Whole electrons as constraints: triplet GaN as its bond stretches, (6e, 7o)

The bond length is set to r = 1.85, 3.7, 4.6 and 5.9 Å. At each point H is the Coulomb Hamiltonian of 6 electrons in the 7 active orbitals of a ³A₂ CASSCF/def2-SVP solution, with 16 inner orbitals (9 a₁, 1 a₂, 3 b₁, 3 b₂) kept full. This finite model is defined by its integrals in double precision, and its lower bounds say nothing about the continuum.

The active orbitals are rotated to diagonalize their Löwdin population on one side of the bond, A (N), assigned to A if that exceeds ½, and made natural within each side. At 5.9 Å, A has orbitals 1, 2 and 3 of these (C2v labels):
1 (a₁): N 2pσ
2 (b₁): N 2pπ
3 (b₂): N 2pπ
4 (a₁): Ga 4sσ
5 (a₁): Ga 4pσ
6 (b₁): Ga 4pπ
7 (b₂): Ga 4pπ

E(r) is H's lowest triplet eigenvalue, in millihartree (mEh) from −1977.367 hartree, and the stretching energy is E(5.9 Å) − E(1.85 Å). Do the density-matrix lower bounds share out fractions of an electron, and what does it buy to forbid that?

Energy bounds are rounded outwards (lower ones down, upper ones up). The gaps and percentages that follow come from the printed numbers, and are rounded up where marked ≤.

⟨H⟩ is linear in the one- and two-electron density matrices (the moments), so its minimum under conditions that every state obeys is a lower bound, here certified in interval arithmetic. The minimizing moments are called the optimum. With annihilators a, occupations n = a†a and their total N, ⟨B†B⟩ ≥ 0 for any linear combination B of monomials aa (D), a†a† (Q) or a†a (G). For aaa (T1) or a†aa (T2), the three-electron terms cancel in ⟨B†B + BB†⟩ ≥ 0. With S_z = S = 1, the sum rules are ⟨X(N↑ − 4)⟩ = ⟨X(N↓ − 2)⟩ = ⟨XS₊⟩ = 0 for X = 1 or a†a.

A count K, meaning a sum of occupations with integer coefficients, has integer eigenvalues, so ⟨(K − j)(K − j − 1)⟩ ≥ 0 for every whole j. This cut is linear in the moments. It says that if ⟨K⟩ has the fractional part f, then K's variance is at least f(1 − f), where G only asks for 0.

Full CI gives a numerically exact trial state Ψ, and a stretching energy of 39.918 mEh. Each lower bound below is followed by its gap to the trial energy, as a share of that. N_A counts the active electrons on A, and is listed by its mean and variance (rounded and uncertified).
r | E ≤ | N_A in Ψ | E ≥ by DQG | its N_A | E ≥ by DQG+T1+T2 | its N_A
1.85 Å | −0.211 | 3.213, 0.413 | −5.88 (14%) | 3.209, 0.394 | −0.288 (0.19%) | 3.213, 0.413
3.7 Å | 38.197 | 3.023, 0.034 | 34.52 (9.2%) | 3.029, 0.035 | 38.194 (0.0075%) | 3.023, 0.034
4.6 Å | 39.378 | 3.003, 0.005 | 36.11 (8.2%) | 3.004, 0.005 | 39.377 (≤ 0.0026%) | 3.003, 0.005
5.9 Å | 39.707 | 3.000, 0.000 | 36.50 (8.0%) | 3.001, 0.000 | 39.706 (≤ 0.0026%) | 3.000, 0.000
At 5.9 Å neither optimum clearly breaks the cut for N_A, but other counts can still be too sharp.

At 5.9 Å, Ψ has the leading weights |1112100⟩ 0.964, |1110120⟩ 0.018, |1110102⟩ 0.018 (digits are occupations), and the mean occupations 1.00, 1.00, 1.00, 1.93, 1.00, 0.04, 0.04. The DQG optimum has 1.00, 1.00, 1.00, 1.91, 0.99, 0.05, 0.05. A search over coefficients 0 and ±1 now adds, at first one at a time, cuts that are violated by over 0.001 (n with no arrow counts both spins). Each line describes the optimum under the cuts above it, only the first few are shown, and a sum marked ≈ was taken before rounding. From DQG, each line's cut is the best of up to six tried.

From DQG, where E ≥ 36.50:
K = n₁↓ + n₂↓ + n₃↓ + n₄↑ + n₅↓ − n₄↓ − n₅↑ has the mean 0.730 and the variance 0.156, below 0.730×0.270 = 0.197 (in Ψ, 0.750 and 0.188). Imposing ⟨K(K − 1)⟩ ≥ 0 gives E ≥ 36.76, with 8.1% of the gap closed.
K = n₁ + n₂ + n₃ + n₄↓ + n₅↑ − n₄↑ has the mean 3.2666 and the variance 0.1884, below 0.2666×0.7334 = 0.1955 (in Ψ, 3.2501 and 0.1876). Imposing ⟨(K − 3)(K − 4)⟩ ≥ 0 gives E ≥ 36.77, with 8.4% of the gap closed so far.
K = n₂ + n₃ + n₆↓ + n₇↓ − n₁ − n₄↑ − n₆↑ − n₇↑ has the mean 0.0449 and the variance 0.0336, below 0.0449×0.9551 = 0.0429 (in Ψ, 0.0362 and 0.0352). Imposing ⟨K(K − 1)⟩ ≥ 0 gains next to nothing.
K = n₄↑ + n₆↑ + n₇↑ has the mean 1.0041 and the variance 0.0014, below 0.0041×0.9959 = 0.0041 (in Ψ, 1.0000 and 0.0000). Imposing ⟨(K − 1)(K − 2)⟩ ≥ 0 gives E ≥ 36.81, with 9.7% of the gap closed so far.

At 3.7 Å, the orbitals are 1 [N 2pσ, a₁], 2 [N 2pπ, b₁], 3 [N 2pπ, b₂], 4 [Ga 4sσ, a₁], 5 [Ga 4pσ, a₁], 6 [Ga 4pπ, b₁] and 7 [Ga 4pπ, b₂], with the first 3 on A. Ψ has the leading weights |1112100⟩ 0.930, |2112000⟩ 0.027, |1110120⟩ 0.018, |1110102⟩ 0.018, and the mean occupations 1.02, 1.00, 1.00, 1.93, 0.98, 0.04, 0.04. The DQG optimum has 1.03, 1.00, 1.00, 1.90, 0.96, 0.05, 0.05.

From DQG, where E ≥ 34.52:
K = n₄↓ + n₅↑ − n₄↑ has the mean 0.951 + 0.264 − 0.952 ≈ 0.263 and, from its terms' variances and covariances, the variance 0.047 + 0.194 + 0.045 + 2(−0.020 − 0.045 + 0.003) ≈ 0.163, below 0.263×0.737 = 0.194 (in Ψ, 0.249 and 0.189). Imposing ⟨K(K − 1)⟩ ≥ 0 gives E ≥ 34.75, with 6.3% of the gap closed.
K = n₁ + n₄ + n₅ + n₆↓ + n₇↓ − n₂ − n₃ has the mean 1.942 and the variance 0.030, below 0.942×0.058 = 0.055 (in Ψ, 1.964 and 0.036). Imposing ⟨(K − 1)(K − 2)⟩ ≥ 0 gives E ≥ 34.76, with 6.5% of the gap closed so far.

The lower bounds after up to 64 such cuts each (at most 12 a round), with the share of each gap that the cut for N_A alone closes, and that all of them close (– if the search found none violated by over 0.001 at the start, or there was no gap):
r | DQG and cuts | N_A alone | all cuts | DQG+T1+T2 and cuts | N_A alone | all cuts
1.85 Å | −5.71 (14%) | – | 3.0% | −0.288 (0.19%) | – | –
3.7 Å | 34.83 (8.4%) | – | 8.4% | 38.194 (0.0075%) | – | –
4.6 Å | 36.45 (7.3%) | – | 10% | 39.377 (≤ 0.0026%) | – | –
5.9 Å | 36.85 (7.2%) | – | 11% | 39.706 (≤ 0.0026%) | – | –

At 5.9 Å, DQG with cuts (21 s, the whole search included) is still looser than DQG+T1+T2 without (4.7 s). In this orbital space the stretching energy is at least 36.50 − (−0.211) = 36.711 mEh by DQG, and at least 39.706 − (−0.211) = 39.917 by DQG+T1+T2.